Ranking 4 shapes of H₆⁵⁺

Shape I: Sites 1–6 are fixed at (0,0,0), (0,0,2), (0,1,1), (1,0,1), (1,2,1) and (2,1,1), in units of 3.5/√2.
Shape II: Sites 1–6 are fixed at (0,0,1), (1,0,0), (1,1,1), (2,0,1), (3,0,0) and (3,1,1), in units of 3.5/√2.
Shape III: Sites 1–6 are fixed at (0,1,1), (1,0,1), (1,1,0), (1,1,2), (2,2,0) and (2,2,2), in units of 3.5/√2.
Shape IV: Sites 1–6 are fixed at (0,0,1), (0,1,0), (0,2,1), (1,0,2), (1,2,2) and (2,1,2), in units of 3.5/√2.
Each site holds a proton. An electron in ℝ³ has H = −½Δ − Σ Zᵢ/rᵢ in atomic units, Zᵢ being the 6 charges and rᵢ its distances to them. How do I, II, III and IV rank by the ground energy E, and by E + U with the nuclear repulsion U?

Bounds are rounded outwards (lower ones down, upper ones up). Differences and the percentage come from the printed bounds.

First, each one's point group, its repulsion, and the upper bound from an atomic orbital exp(−Zᵢrᵢ) on the best site:
I (C₂v): U = 8/3.5 + 3/√24.5 + 4/√36.75 is in [3.55163, 3.55164]. Site 3 feels the potential 4/3.5 + 1/4.95 ≈ 1.34, and gives E ≤ −1.84.
II (Cs): U = 8/3.5 + 3/√24.5 + 2/√36.75 + 2/√61.25 is in [3.47727, 3.47728]. Site 4 feels the potential 4/3.5 + 1/4.95 ≈ 1.34, and gives E ≤ −1.84.
III (C₂v): U = 7/3.5 + 2/√24.5 + 6/√36.75 is in [3.39380, 3.39381]. Site 3 feels the potential 3/3.5 + 1/4.95 + 1/6.06 ≈ 1.22, and gives E ≤ −1.72.
IV (C₂v): U = 6/3.5 + 2/√24.5 + 6/√36.75 + 1/7 is in [3.25094, 3.25095]. Site 1 feels the potential 2/3.5 + 1/4.95 + 2/6.06 ≈ 1.10, and gives E ≤ −1.60.

By Lieb's monotonicity theorem, E can't fall if none of the 15 distances shrinks. No matching of equal nuclei does that for any two of I, II, III and IV.

Write E = −k²/2. Relative to −½Δ + k²/2, each k/rᵢ has the eigenvalue 1/n on the nth shell of Sturmians (hydrogen orbitals with exponent k) about its site. Raising these to 1/(N+1) past shell N can only strengthen the attraction, and dropping them only weaken it, so finite matrices enclose E (Birman–Schwinger). The table has these enclosures, and how many of the 6 pairs they order.
N | I | II | III | IV | by E | by E+U | time
2 | [−3.57, −1.02] | [−3.57, −1.00] | [−3.57, −0.99] | [−3.56, −0.89] | 0 | 0 | 0.1 s
4 | [−2.16, −1.64] | [−2.16, −1.58] | [−2.14, −1.54] | [−2.09, −1.41] | 0 | 0 | 0.1 s
6 | [−2.007, −1.921] | [−1.98, −1.85] | [−1.94, −1.79] | [−1.82, −1.66] | 2 | 0 | 0.2 s
8 | [−1.985, −1.952] | [−1.948, −1.909] | [−1.906, −1.865] | [−1.774, −1.723] | 6 | 4 | 0.5 s
10 | [−1.979, −1.961] | [−1.941, −1.921] | [−1.898, −1.875] | [−1.762, −1.736] | 6 | 5 | 1.8 s

N = 10 leaves open III/IV in E + U. The ground state is invariant under its point group, and the same shells give a floor ρ under the second invariant level. So an invariant Gaussian trial function with variance σ² has Temple's E ≥ ⟨H⟩ − σ²/(ρ − ⟨H⟩).
III: 246 functions (14 s) give E ≤ ⟨H⟩ ≤ −1.889037 and σ² ≤ 2.92×10⁻⁵; with ρ = −1.65, E(III) ≥ −1.889037 − 2.92×10⁻⁵/0.239037 ≥ −1.88916.
IV: 195 functions (11 s) give E ≤ ⟨H⟩ ≤ −1.751711 and σ² ≤ 4.41×10⁻⁵; with ρ = −1.52, E(IV) ≥ −1.751711 − 4.41×10⁻⁵/0.231711 ≥ −1.75191.

With the best bounds above, the differences in E are II − I in [0.020, 0.058], III − II in [0.031, 0.052] and IV − III in [0.13712, 0.13745]. So I < II < III < IV. The widest enclosure is 9.6% of the least difference between I and IV, 0.20909. The differences in E + U are III − IV in [0.00540, 0.00575], II − III in [0.031, 0.052] and I − II in [0.016, 0.055]. So IV < III < II < I.